Anticommuting sets for the Ising model in a tilted field on an infinite comb

Each site has a spin ½ with Pauli matrices X, Y, Z, and a string is a product of these. H is the sum of h over all shifts of the site numbers by multiples of 2. Enclose the ground-state energy per cell, e₀, for
  (a) h = −3Z₁Z₂ + Z₁Z₃ − 5X₁ − 5X₂ − Z₁ − Z₂
  (b) h = 3Z₁Z₂ + 4Z₁Z₃ − X₁ − 2X₂ − Z₁ − Z₂
  (c) h = Z₁Z₂ + Z₁Z₃ − 5X₁ − 5X₂ − 2Z₁ − 2Z₂
  (d) h = −Z₁Z₂ − Z₁Z₃ − X₁ − X₂ − Z₁ − Z₂

Bounds are rounded outwards (lower ones down, upper ones up). Percentages come from the rounded numbers as printed.

(a) Giving each term its own lowest eigenvalue, e₀ ≥ −16. After averaging the state over shifts, a string and its shifts have the same mean. These terms anticommute:
  Z₁Z₂ with X₁, X₂
  Z₁Z₃ with X₁, X₃
  X₁ with Z₁
  X₂ with Z₂
A sum Σ aP of mutually anticommuting strings squares to Σ a², so it is at least −√(Σ a²). Splitting the terms into such groups,
  −5X₁ − Z₁ ≥ −√(25 + 1) = −√26
  −5X₂ − 3Z₁Z₂ ≥ −√(25 + 9) = −√34
  −Z₂ + Z₁Z₃ ≥ −2 (term by term)
and e₀ ≥ −2 − √26 − √34 ≥ −12.9300.

Putting a = ⟨P⟩ gives Σ⟨P⟩² ≤ 1 on any such set. These inequalities can be added with weights, even where the sets overlap. The weighted sets
  1 × {X₁, Z₁}
  1 × {X₂, Z₂}
  1 × {Z₁Z₂, X₁}
  2 × {Z₁Z₂, X₂}
  1 × {Z₁Z₃, X₁}
add up to 3⟨Z₁Z₂⟩² + ⟨Z₁Z₃⟩² + 3⟨X₁⟩² + 3⟨X₂⟩² + ⟨Z₁⟩² + ⟨Z₂⟩² ≤ 6. By Cauchy–Schwarz, with each squared coupling divided by its coefficient in that sum,
  ⟨h⟩² ≤ 6·(9/3 + 1 + 25/3 + 25/3 + 1 + 1) = 136,
so e₀ ≥ −2√34 ≥ −11.6620.

For an upper bound, take the state (unnormalized, with Z = 1 on ↑), repeated every two sites:
  5|↑↑⟩ + 3|↑↓⟩ + 3|↓↑⟩ + 3|↓↓⟩ on sites 1 and 2, with ⟨X₁⟩ = ⟨X₂⟩ = 12/13, ⟨Z₁⟩ = ⟨Z₂⟩ = ⟨Z₁Z₂⟩ = 4/13
A term's mean is the product of its parts' means in the blocks. This gives ⟨h⟩ = −3·(4/13) + (4/13)·(4/13) − 5·(12/13) − 5·(12/13) − 4/13 − 4/13 = −1804/169 ≤ −10.6745.

Hence −11.6620 ≤ e₀ ≤ −10.6745, a gap of 9.3% of the trial energy's depth below the spectrum's mean (at 0). A ring of 12 sites gives −10.746 (uncertified).

(b) Term by term, e₀ ≥ −12. Grouping the terms,
  −X₁ + 4Z₁Z₃ ≥ −√(1 + 16) = −√17
  −2X₂ + 3Z₁Z₂ ≥ −√(4 + 9) = −√13
  −Z₁ − Z₂ ≥ −2 (term by term)
and e₀ ≥ −2 − √13 − √17 ≥ −9.7287.

The weighted sets
  1 × {X₁, Z₁}
  1 × {X₂, Z₂}
  3 × {Z₁Z₂, X₂}
  4 × {Z₁Z₃, X₁}
add up to 3⟨Z₁Z₂⟩² + 4⟨Z₁Z₃⟩² + 5⟨X₁⟩² + 4⟨X₂⟩² + ⟨Z₁⟩² + ⟨Z₂⟩² ≤ 9. By Cauchy–Schwarz,
  ⟨h⟩² ≤ 9·(9/3 + 16/4 + 1/5 + 4/4 + 1 + 1) = 459/5,
so e₀ ≥ −9.5813.

For an upper bound, take these blocks side by side, repeated every four sites:
  4|↑↓↑⟩ + |↑↓↓⟩ on sites 3, 5 and 6, with ⟨X₃⟩ = ⟨X₅⟩ = 0, ⟨Z₃⟩ = 1, ⟨Z₅⟩ = ⟨Z₃Z₅⟩ = −1, ⟨X₆⟩ = 8/17, ⟨Z₆⟩ = 15/17, ⟨Z₅Z₆⟩ = −15/17
  |↑⟩ + 2|↓⟩ on site 4, with ⟨X₄⟩ = 4/5, ⟨Z₄⟩ = −3/5
The terms of h and of its shift by 2 give e₀ ≤ [3·(−15/17) + 4·(−1) − 2·(8/17) + 1 − 15/17 + 3·(−3/5) + 4·(−1) − 2·(4/5) − 1 + 3/5]/2 = −649/85 ≤ −7.6352.

Hence −9.5813 ≤ e₀ ≤ −7.6352, a gap of 25% of the trial energy's depth below the spectrum's mean (at 0). A ring of 12 sites gives −7.700.

(c) Term by term, e₀ ≥ −16. Grouping the terms,
  −5X₁ − 2Z₁ ≥ −√(25 + 4) = −√29
  −5X₂ − 2Z₂ ≥ −√(25 + 4) = −√29
  Z₁Z₂ + Z₁Z₃ ≥ −2 (term by term)
and e₀ ≥ −2 − 2√29 ≥ −12.7704.

The weighted sets
  2 × {X₁, Z₁}
  2 × {X₂, Z₂}
  1 × {Z₁Z₂, X₂}
  1 × {Z₁Z₃, X₁}
add up to ⟨Z₁Z₂⟩² + ⟨Z₁Z₃⟩² + 3⟨X₁⟩² + 3⟨X₂⟩² + 2⟨Z₁⟩² + 2⟨Z₂⟩² ≤ 6. By Cauchy–Schwarz,
  ⟨h⟩² ≤ 6·(1 + 1 + 25/3 + 25/3 + 4/2 + 4/2) = 136,
so e₀ ≥ −2√34 ≥ −11.6620.

For an upper bound, take the state, repeated every two sites:
  4|↑↑⟩ + 3|↑↓⟩ + 3|↓↑⟩ + 2|↓↓⟩ on sites 1 and 2, with ⟨X₁⟩ = ⟨X₂⟩ = 18/19, ⟨Z₁⟩ = ⟨Z₂⟩ = 6/19, ⟨Z₁Z₂⟩ = 1/19
This gives ⟨h⟩ = 1/19 + (6/19)·(6/19) − 5·(18/19) − 5·(18/19) − 2·(6/19) − 2·(6/19) = −3821/361 ≤ −10.5844.

Hence −11.6620 ≤ e₀ ≤ −10.5844, a gap of 10% of the trial energy's depth below the spectrum's mean (at 0). A ring of 12 sites gives −10.661.

(d) Term by term, e₀ ≥ −6. Grouping the terms,
  −X₁ − Z₁ ≥ −√(1 + 1) = −√2
  −X₂ − Z₂ ≥ −√(1 + 1) = −√2
  −Z₁Z₂ − Z₁Z₃ ≥ −2 (term by term)
and e₀ ≥ −2 − 2√2 ≥ −4.8285.

The weighted sets
  1 × {X₁, Z₁}
  1 × {X₂, Z₂}
  1 × {Z₁Z₂, X₂}
  1 × {Z₁Z₃, X₁}
add up to ⟨Z₁Z₂⟩² + ⟨Z₁Z₃⟩² + 2⟨X₁⟩² + 2⟨X₂⟩² + ⟨Z₁⟩² + ⟨Z₂⟩² ≤ 4. By Cauchy–Schwarz,
  ⟨h⟩² ≤ 4·(1 + 1 + 1/2 + 1/2 + 1 + 1) = 20,
so e₀ ≥ −2√5 ≥ −4.4722.

For an upper bound, take these blocks side by side, repeated every two sites:
  7|↑⟩ + |↓⟩ on site 1, with ⟨X₁⟩ = 7/25, ⟨Z₁⟩ = 24/25
  4|↑⟩ + |↓⟩ on site 2, with ⟨X₂⟩ = 8/17, ⟨Z₂⟩ = 15/17
This gives ⟨h⟩ = −(24/25)·(15/17) − (24/25)·(24/25) − 7/25 − 8/17 − 24/25 − 15/17 = −4.3616.

Hence −4.4722 ≤ e₀ ≤ −4.3616, a gap of 2.5% of the trial energy's depth below the spectrum's mean (at 0). A ring of 12 sites gives −4.365.